At which order in the interaction does each density-matrix bound fail? ZnF⁻, (8e, 7o)

The bond length is set to 1.86 Å. H is the Coulomb Hamiltonian of 8 electrons in the 7 active orbitals of a ¹A₁ CASSCF/def2-SVP solution, with 16 inner orbitals (9 a₁, 1 a₂, 3 b₁, 3 b₂) kept full. The orbitals listed are the canonical Hartree–Fock orbitals of this H. This finite model is defined by its integrals in double precision, and its lower bounds say nothing about the continuum.

Orbitals (C2v labels; outer means beyond the valence shells):
1 (a₁): F 2sσ
2 (a₁): F 2pσ
3 (b₁), 4 (b₂): F 2pπ
5 (a₁): partly outer F pσ
6 (b₁), 7 (b₂): outer F pπ

The determinant Φ with occupations |2222000⟩ lies at −1876.9256 hartree. E is H's lowest singlet eigenvalue, in millihartree (mEh) from there, and −E will be called the correlation energy. Now let F be Φ's Fock operator and H(λ) = F + λ(H − F), with integrals again in double precision. E(λ) is its lowest singlet eigenvalue minus ⟨Φ|H(λ)|Φ⟩. How do the lower bounds on E(λ)/λ² depend on λ?

Energy bounds are rounded outwards (lower ones down, upper ones up). The gaps and percentages that follow come from the printed numbers.

⟨H⟩ is linear in the one- and two-electron density matrices (the moments), so its minimum under conditions that every state obeys is a lower bound, here certified in interval arithmetic. The minimizing moments are called the optimum. With annihilators a, occupations n = a†a and their total N, ⟨B†B⟩ ≥ 0 for any linear combination B of monomials aa (D), a†a† (Q) or a†a (G). For aaa (T1) or a†aa (T2), the three-electron terms cancel in ⟨B†B + BB†⟩ ≥ 0. The moments are spin-invariant, and obey the sum rules ⟨X(N − 8)⟩ = ⟨XS_z⟩ = 0 for X = 1 or a†a.

The orbital energies are −1546, −326, −295, −295, 1348, 1581, 1581 mEh. As λ → 0, E/λ² tends to the MP2 energy. In it, moving electrons i,j → a,b gives −c(x² + y² − xy)/Δ, with the repulsion integrals x = (i,a|j,b) and y = (i,b|j,a), the rise Δ in orbital energies, and c = 1, 2 or 4 orderings of the indices. The largest terms are:
2,3 → 5,6: (2,5|3,6) = 144 and (2,6|3,5) = 19, so −4×(144² + 19² − 144×19)/3550 = −20.7
2,4 → 5,7: (2,5|4,7) = −144 and (2,7|4,5) = −19, so −4×(144² + 19² − 144×19)/3550 = −20.7
3,4 → 6,7: (3,6|4,7) = −145 and (3,7|4,6) = −19, so −4×(145² + 19² − 145×19)/3752 = −19.9
2,2 → 5,5: (2,5|2,5) = 182, so −182²/3348 = −9.9
3,3 → 6,6: (3,6|3,6) = 183, so −183²/3752 = −8.9
4,4 → 7,7: (4,7|4,7) = 183, so −183²/3752 = −8.9
1,2 → 5,5: (1,5|2,5) = −49, so −2×49²/4568 = −1.1
From unrounded integrals, all terms add up to −93.82 (uncertified).

Bounds on E/λ², from above by the numerically exact full-CI state Ψ, with each gap as a share of that correlation energy. Pauli caps each spin orbital at one electron, and – was not solved.
λ | weight of Φ | upper | D+Pauli | DQ | DG | DQG | DQG+T1 | DQG+T1+T2
1/32 | 0.99998 | −93.782 | −73262 (78019%) | −453 (383%) | −99.48 (6.1%) | −94.174 (0.42%) | −94.047 (0.28%) | –
1/16 | 0.99990 | −93.748 | −36978 (39344%) | −456 (386%) | −99.51 (6.1%) | −94.147 (0.43%) | −94.020 (0.29%) | –
1/8 | 0.9996 | −93.6898 | −18838 (20007%) | −463 (394%) | −99.57 (6.3%) | −94.112 (0.45%) | −93.982 (0.31%) | −93.6905 (0.00075%)
1/4 | 0.9984 | −93.6109 | −9771 (10338%) | −476 (408%) | −99.80 (6.6%) | −94.110 (0.53%) | −93.971 (0.38%) | −93.6148 (0.0042%)
1/2 | 0.9936 | −93.6163 | −5244 (5502%) | −504 (438%) | −100.61 (7.5%) | −94.382 (0.82%) | −94.214 (0.64%) | −93.6431 (0.029%)
1 | 0.974 | −94.4180 | −2979 (3055%) | −561 (494%) | −103.91 (10%) | −96.147 (1.8%) | −95.853 (1.5%) | −94.5928 (0.19%)
2 | 0.865 | −102.088 | −1791 (1654%) | −655 (542%) | −122.5 (20%) | −108.05 (5.8%) | −106.87 (4.7%) | −103.383 (1.3%)
−1/2 | 0.9934 | −94.8140 | −6803 (7075%) | −404 (326%) | −100.23 (5.7%) | −95.527 (0.75%) | −95.384 (0.60%) | −94.8425 (0.030%)
−1 | 0.973 | −96.591 | −3736 (3768%) | −367 (280%) | −103.06 (6.7%) | −98.528 (2.0%) | −98.364 (1.8%) | −96.821 (0.24%)
seconds at λ = 1 | – | – | 0.05 | 0.08 | 0.1 | 0.2 | 0.3 | 1.6

If a gap in E goes as λᵖ, then doubling λ multiplies the gap in E/λ² by 2ᵖ⁻².
conditions | λ | p
D+Pauli | 1/32 to 1/16 | 2 + log₂(36884.252/73168.218) = 1.0
DQ | 1/32 to 1/16 | 2 + log₂(362.252/359.218) = 2.0
DG | 1/32 to 1/16 | 2 + log₂(5.762/5.698) = 2.0
DQG | 1/32 to 1/16 | 2 + log₂(0.399/0.392) = 2.0
DQG+T1 | 1/32 to 1/16 | 2 + log₂(0.272/0.265) = 2.0
DQG+T1+T2 | 1/4 to 1/2 | 2 + log₂(0.0268/0.0039) = 4.8
To judge by these couplings: D+Pauli fails already at first order; DQ, DG, DQG and DQG+T1 get the second-order (MP2) term wrong; DQG+T1+T2 has an error that falls much faster than λ².

An eigenvalue is the least value of a condition's mean square over B with coefficients of norm 1. These are uncertified, like the moments below (– if above −10⁻⁵).
λ | 1/8 | 1/4 | 1/2 | 1 | 2 | −1/2 | −1
G at the DQ optimum | −0.016 | −0.064 | −0.24 | −0.77 | −1.8 | −0.16 | −0.42
T1 at the DQG optimum | – | −0.00002 | −0.00008 | −0.00034 | −0.0030 | −0.00005 | −0.00018
T2 at the DQG optimum | – | −0.00002 | −0.00009 | −0.00045 | −0.0080 | −0.00010 | −0.00047

At λ = 1/4, the DQ optimum violates G, for example on orbitals 3, 4 [F 2pπ] and 6, 7 [outer F pπ]. Take B₁ = a†₇↑a₄↑, B₂ = a†₆↓a₃↓ and B₃ = a†₃↑a₆↑.
rounded mean of | Ψ | DQ
B₁†B₁ = n₄↑(1−n₇↑) = n₄↑ − n₄↑n₇↑ | 0.9995 | 0.9971
B₂†B₂ = n₃↓(1−n₆↓) = n₃↓ − n₃↓n₆↓ | 0.9995 | 0.9971
B₃†B₃ = (1−n₃↑)n₆↑ = n₆↑ − n₃↑n₆↑ | 0.0005 | 0.0029
B₁†B₂ = a†₄↑a₇↑a†₆↓a₃↓ = −a†₄↑a†₆↓a₇↑a₃↓ | −0.0004 | 0.0000
B₁†B₃ = a†₄↑a₇↑a†₃↑a₆↑ = a†₃↑a†₄↑a₇↑a₆↑ | 0.0082 | 0.0535
B₂†B₃ = a†₃↓a₆↓a†₃↑a₆↑ = a†₃↑a†₃↓a₆↓a₆↑ | −0.0124 | −0.0554
For B = B₁ − B₂ − 13B₃, the last column gives ⟨B†B⟩ = 0.9971 + 0.9971 + 169×0.0029 − 2×0.0000 − 26×0.0535 − 26×0.0554 = −0.3471, against 1.5487 in Ψ.

At λ = 1/4, the DQG optimum violates T1, for example on orbitals 3, 4 [F 2pπ] and 7 [outer F pπ]. For B = a₇↑a₄↑a₃↑ (braces are anticommutators), {B†, B} = n₃↑n₄↑n₇↑ + (1−n₃↑)(1−n₄↑)(1−n₇↑) = 1 − n₃↑ − n₄↑ − n₇↑ + n₃↑n₄↑ + n₃↑n₇↑ + n₄↑n₇↑ has the mean 0.000010 in Ψ, but −0.000004 in that optimum.

At λ = 2, the DQ optimum violates G, for example on orbitals 2 [F 2pσ], 3 [F 2pπ], 5 [partly outer F pσ] and 6 [outer F pπ]. Take B₁ = a†₅↓a₆↓ and B₂ = a†₂↑a₃↑.
rounded mean of | Ψ | DQ
B₁†B₁ = (1−n₅↓)n₆↓ = n₆↓ − n₅↓n₆↓ | 0.039 | 0.005
B₂†B₂ = (1−n₂↑)n₃↑ = n₃↑ − n₂↑n₃↑ | 0.047 | 0.004
B₁†B₂ = a†₆↓a₅↓a†₂↑a₃↑ = a†₂↑a†₆↓a₅↓a₃↑ | −0.016 | −0.246
In the last column the cross term's size exceeds the Cauchy–Schwarz limit √(0.005×0.004) = 0.004. For B = B₁ + B₂, ⟨B†B⟩ = 0.005 + 0.004 − 2×0.246 = −0.483, against 0.054 in Ψ.

At λ = 2, the DQG optimum violates T1, for example on orbitals 2 [F 2pσ], 3 [F 2pπ] and 6 [outer F pπ]. Take B₁ = a₆↑a₂↓a₂↑ and B₂ = a₆↑a₃↓a₃↑.
rounded mean of | Ψ | DQG
{B₁†, B₁} = n₂↑n₂↓n₆↑ + (1−n₂↑)(1−n₂↓)(1−n₆↑) = 1 − n₂↑ − n₂↓ − n₆↑ + n₂↑n₂↓ + n₂↑n₆↑ + n₂↓n₆↑ | 0.0547 | 0.0679
{B₂†, B₂} = n₃↑n₃↓n₆↑ + (1−n₃↑)(1−n₃↓)(1−n₆↑) | 0.0011 | −0.0001
{B₁†, B₂} = [n₆↑ + (1−n₆↑)]a†₂↑a†₂↓a₃↓a₃↑ = a†₂↑a†₂↓a₃↓a₃↑ | 0.0049 | 0.0069
The last column's −0.0001 for B₂ is already impossible, and the cross term makes it worse. For B = B₁ − 6B₂, ⟨B†B + BB†⟩ = 0.0679 − 36×0.0001 − 12×0.0069 = −0.0185, against 0.0355 in Ψ.

At λ = −1, the DG optimum violates Q, for example on orbitals 3 [F 2pπ] and 6 [outer F pπ]. Take B₁ = a†₆↑a†₆↓ and B₂ = a†₃↑a†₃↓.
rounded mean of | Ψ | DG
B₁†B₁ = (1−n₆↑)(1−n₆↓) = 1 − n₆↑ − n₆↓ + n₆↑n₆↓ | 0.9847 | 0.9843
B₂†B₂ = (1−n₃↑)(1−n₃↓) = 1 − n₃↑ − n₃↓ + n₃↑n₃↓ | 0.0024 | 0.0025
B₁†B₂ = a₆↓a₆↑a†₃↑a†₃↓ = a†₃↑a†₃↓a₆↓a₆↑ | 0.0479 | 0.0542
In the last column the cross term's size exceeds the Cauchy–Schwarz limit √(0.9843×0.0025) = 0.0496. For B = B₁ − 15B₂, ⟨B†B⟩ = 0.9843 + 225×0.0025 − 30×0.0542 = −0.0792, against 0.0877 in Ψ.

The DQ gap is 49 times the DG gap with repulsion (λ = 1), and 42 times it with attraction (λ = −1).